Is Seidl's plan optimal for three particles with a Gaussian repulsion?

On a continuous line, the unit cells from x = 0 to 6 have constant densities ρ = A 0.2, B 0.3, C 0.6, D 0.95, E 0.65, F 0.3. Pairs at distance d repel with w = exp(−d²/2.25). V is the least mean repulsion of any plan, a joint distribution of the 3 positions with density ρ.

Bounds on V are rounded outwards (lower ones down, upper ones up), and percentages come from the printed numbers. Numbers after “at least” are rounded down, and those after “within” up, as is the constant κ.

With ∫xρ = 9.95 and ∫x²ρ = 38.60, the mean d² of a pair is at most (38.60 − 99/3) = 5.60, which would need a fixed centre of mass. As w is falling and convex in d², V ≥ 0.249.

The running totals of ρ are 0.2, 0.5, 1.1, 2.05, 2.7, 3. Seidl's plan puts particles where they reach t, t + 1 and t + 2, for t uniform in (0, 1), moving linearly through
t | positions | repulsion, at the unrounded positions
0 | 0, 2.83, 3.95 | 0.605
0.05 | 0.25, 2.92, 4 | 0.638
0.1 | 0.5, 3, 4.08 | 0.663
0.2 | 1, 3.11, 4.23 | 0.719
0.5 | 2, 3.42, 4.69 | 0.935
0.7 | 2.33, 3.63, 5 | 0.950
1 | 2.83, 3.95, 6 | 0.741
Integrating over t gives V ≤ 0.81166. The plan would be optimal if w were convex in d, but w is concave below d ≈ 1.06. The tangent at d = 1.69 stays under w down to 0, and using it on that stretch makes w convex and gives V ≥ 0.76708. The two differ because neighbours come within 1.08.

A plan on cell centres becomes a continuous one, with the same distances, when all particles slide together across their cells. This one gives V ≤ 0.907:
probability | cells | d | repulsion, rounded
0.1 | ACE | 2, 4, 2 | 0.1690 + 0.0008 + 0.1690 = 0.3388
0.05 | ADD | 3, 3, 0 | 0.0183 + 0.0183 + 1.0000 = 1.0366
0.05 | ADE | 3, 4, 1 | 0.0183 + 0.0008 + 0.6412 = 0.6603
0.3 | BDE | 2, 3, 1 | 0.1690 + 0.0183 + 0.6412 = 0.8285
0.2 | CDE | 1, 2, 1 | 0.6412 + 0.1690 + 0.6412 = 1.4514
0.3 | CDF | 1, 3, 2 | 0.6412 + 0.0183 + 0.1690 = 0.8285

For a lower bound, take any plan and round each coordinate up or down at random, independently and without bias, to a mesh of spacing h. That adds a variance of h²/6 on average, so if w″ ≤ κ the repulsion rises by at most κh²/6 for each pair, or κh²/2 in all. Here w″ peaks at d² = 3.375, and κ = 0.397 suffices. Whatever the plan, each cell's weight goes equally to its ends, giving node occupations m. So for any potential u on the nodes, the rounded plan costs at least the mesh bound, Σmu + min(repulsion − Σu), minimized over all their configurations. For h = 1, with an optimal u rounded:
x = 0, 1, 2, 3, 4, 5, 6: m = 0.1, 0.25, 0.45, 0.775, 0.8, 0.475, 0.15; u = 0, 0.168, 0.678, 1.187, 1.187, 0.678, 0.168
Rounded down, Σmu is 2.5638 and the minimum is −1.7145, with particles at 2, 3 and 5.

Finer meshes, with upper bounds from sliding plans across cells of side h (the best of which stands for V in gap/V), give
h | nodes | mesh bound | κh²/2, rounded up | V ≥ | V ≤ | gap/V | time
1 | 7 | 0.849 | 0.199 | 0.650 | 0.907 | 32% | 0.01 s
1/2 | 13 | 0.819 | 0.050 | 0.769 | 0.841 | 8.9% | 0.01 s
1/4 | 25 | 0.8125 | 0.0125 | 0.8000 | 0.8195 | 2.4% | 0.01 s
1/8 | 49 | 0.8116 | 0.0032 | 0.8084 | 0.8138 | 0.67% | 0.03 s
1/16 | 97 | 0.81172 | 0.00078 | 0.81094 | 0.81212 | 0.15% | 0.1 s
1/32 | 193 | 0.81166 | 0.00020 | 0.81146 | 0.81179 | 0.041% | 0.5 s

The best of these bounds are 0.81146 ≤ V ≤ 0.81166, so Seidl's plan is within 0.025%, but not proved optimal. Changing the range in w = exp(−d²/s), and taking the better of the mesh h = 1/16 and the bounds from Seidl's plan:
s | V ≥ | V ≤ | Seidl's plan | which is
0.25 | 0.004052 | 0.004053 | 0.004053 | optimal, as the tangent at d = 0.57 leaves w unchanged at all its distances
1 | 0.30510 | 0.30523 | 0.30523 | within 0.043%, but not proved optimal
6.25 | 1.5885 | 1.5893 | 1.6277 | too high by at least 2.4%
20.25 | 2.3633 | 2.3637 | 2.4149 | too high by at least 2.1%